Local energies for the Bose–Hubbard model on a graph of six sites and eight bonds

The bonds ⟨ij⟩ are 1–2, 2–3, 2–4, 3–5, 3–6, 4–5, 4–6, 5–6. N bosons have H = −Σ t(bᵢ†bⱼ + bⱼ†bᵢ) + Σ U nᵢ(nᵢ − 1)/2. Enclose the lowest eigenvalue E₀ for
  (a) N = 2; t = 1; U = 20
  (b) N = 2; t = 2; U = 1 on site 1, 20 on sites 5, 6 and 2 elsewhere

Bounds are rounded outwards (lower ones down, upper ones up). Percentages come from the rounded numbers as printed.

(a) Use the symmetric wavefunction ψ of the N positions, labelled by the sites' occupations. A hop from a site with n bosons then carries a factor n. No off-diagonal element is positive, so by Perron–Frobenius some ground state is nonnegative and has every symmetry. Up to the site permutations (3 4) and (5 6), the amplitudes (with their weights) are ψ₁ on 200000 (1), ψ₂ on 110000 (2), ψ₃ on 101000 (4), ψ₄ on 100010 (4), ψ₅ on 020000 (1), ψ₆ on 011000 (4), ψ₇ on 010010 (4), ψ₈ on 002000 (2), ψ₉ on 001100 (2), ψ₁₀ on 001010 (8), ψ₁₁ on 000020 (2), ψ₁₂ on 000011 (2). The weight w counts the configurations that share an amplitude, times N!/Π nᵢ!. H is symmetric for the squared norm Σ wψ², and ⟨H⟩ = Σ wψ(Hψ)/Σ wψ². On the amplitudes, H acts as
  (Hψ)₁ = 20ψ₁ − 2ψ₂
  (Hψ)₂ = −ψ₁ − 2ψ₃ − ψ₅
  (Hψ)₃ = −ψ₂ − 2ψ₄ − ψ₆
  (Hψ)₄ = −2ψ₃ − ψ₄ − ψ₇
  (Hψ)₅ = −2ψ₂ + 20ψ₅ − 4ψ₆
  (Hψ)₆ = −ψ₃ − ψ₅ − 2ψ₇ − ψ₈ − ψ₉
  (Hψ)₇ = −ψ₄ − 2ψ₆ − ψ₇ − 2ψ₁₀
  (Hψ)₈ = −2ψ₆ + 20ψ₈ − 4ψ₁₀
  (Hψ)₉ = −2ψ₆ − 4ψ₁₀
  (Hψ)₁₀ = −ψ₇ − ψ₈ − ψ₉ − ψ₁₀ − ψ₁₁ − ψ₁₂
  (Hψ)₁₁ = −4ψ₁₀ + 20ψ₁₁ − 2ψ₁₂
  (Hψ)₁₂ = −4ψ₁₀ − 2ψ₁₁
The row sums are 18, −4, −4, −4, 14, −6, −6, 14, −6, −6, 14, −6, so E₀ ≥ −6 (Gershgorin).

For any positive ψ, the lowest level is a weighted average of the entry-by-entry ratios Hψ/ψ, as the overlap of ψ with that nonnegative ground state shows. So the least ratio is a lower bound (Barta), while ⟨H⟩ is an upper bound. ψ = (1, 2, 3, 3, 1, 4, 5, 1, 5, 4, 1, 4) gives Hψ = (16, −8, −12, −14, 0, −20, −24, −4, −24, −20, −4, −18), with ratios of about 16, −4, −4, −4.67, 0, −5, −4.8, −4, −4.8, −5, −4, −4.5. The least gives E₀ ≥ −5, and ⟨H⟩ = (16 − 32 − 144 − 168 − 320 − 480 − 8 − 240 − 640 − 8 − 144)/(1 + 8 + 36 + 36 + 1 + 64 + 100 + 2 + 50 + 128 + 2 + 32) = −542/115 ≤ −4.7130.

ψ = (1, 4, 7, 8, 3, 14, 17, 4, 19, 15, 4, 14) gives Hψ = (12, −18, −34, −39, −4, −67, −83, −8, −88, −73, −8, −68), with ratios of about 12, −4.5, −4.86, −4.875, −1.33, −4.79, −4.88, −2, −4.63, −4.87, −2, −4.86. The least gives E₀ ≥ −83/17 ≥ −4.8824, and ⟨H⟩ = (12 − 144 − 952 − 1248 − 12 − 3752 − 5644 − 64 − 3344 − 8760 − 64 − 1904)/(1 + 32 + 196 + 256 + 9 + 784 + 1156 + 32 + 722 + 1800 + 32 + 392) = −6469/1353 ≤ −4.7812.

Hence −4.8824 ≤ E₀ ≤ −4.7812, a gap of 2.1% of the trial energy's depth below the best unsymmetrized configuration (at 0). Numerically (uncertified) E₀ ≈ −4.7898, so the lower bound has 92% of the slack.

(b) Now
  (Hψ)₁ = ψ₁ − 4ψ₂
  (Hψ)₂ = −2ψ₁ − 4ψ₃ − 2ψ₅
  (Hψ)₃ = −2ψ₂ − 4ψ₄ − 2ψ₆
  (Hψ)₄ = −4ψ₃ − 2ψ₄ − 2ψ₇
  (Hψ)₅ = −4ψ₂ + 2ψ₅ − 8ψ₆
  (Hψ)₆ = −2ψ₃ − 2ψ₅ − 4ψ₇ − 2ψ₈ − 2ψ₉
  (Hψ)₇ = −2ψ₄ − 4ψ₆ − 2ψ₇ − 4ψ₁₀
  (Hψ)₈ = −4ψ₆ + 2ψ₈ − 8ψ₁₀
  (Hψ)₉ = −4ψ₆ − 8ψ₁₀
  (Hψ)₁₀ = −2ψ₇ − 2ψ₈ − 2ψ₉ − 2ψ₁₀ − 2ψ₁₁ − 2ψ₁₂
  (Hψ)₁₁ = −8ψ₁₀ + 20ψ₁₁ − 4ψ₁₂
  (Hψ)₁₂ = −8ψ₁₀ − 4ψ₁₁
The row sums are −3, −8, −8, −8, −10, −12, −12, −10, −12, −12, 8, −12, so E₀ ≥ −12.

ψ = (1, 2, 2, 2, 4, 5, 5, 5, 6, 5, 2, 5) gives Hψ = (−7, −18, −22, −22, −40, −54, −54, −50, −60, −56, −20, −48), with ratios −7, −9, −11, −11, −10, −10.8, −10.8, −10, −10, −11.2, −10, −9.6. The least gives E₀ ≥ −56/5 = −11.2, and ⟨H⟩ = (−7 − 72 − 176 − 176 − 160 − 1080 − 1080 − 500 − 720 − 2240 − 80 − 480)/(1 + 8 + 16 + 16 + 16 + 100 + 100 + 50 + 72 + 200 + 8 + 50) = −6771/637 ≤ −10.6295.

ψ = (3, 7, 8, 8, 14, 18, 19, 17, 20, 18, 7, 16) gives Hψ = (−25, −66, −82, −86, −144, −194, −198, −182, −216, −194, −68, −172), with ratios of about −8.33, −9.43, −10.25, −10.75, −10.29, −10.78, −10.42, −10.71, −10.8, −10.78, −9.71, −10.75. The least gives E₀ ≥ −54/5 = −10.8, and ⟨H⟩ = (−75 − 924 − 2624 − 2752 − 2016 − 13968 − 15048 − 6188 − 8640 − 27936 − 952 − 5504)/(9 + 98 + 256 + 256 + 196 + 1296 + 1444 + 578 + 800 + 2592 + 98 + 512) ≤ −10.6486.

Hence −10.8 ≤ E₀ ≤ −10.6486, a gap of 1.4% of the trial energy's depth below the best unsymmetrized configuration (at 0). Numerically E₀ ≈ −10.6569, so the lower bound has 95% of the slack.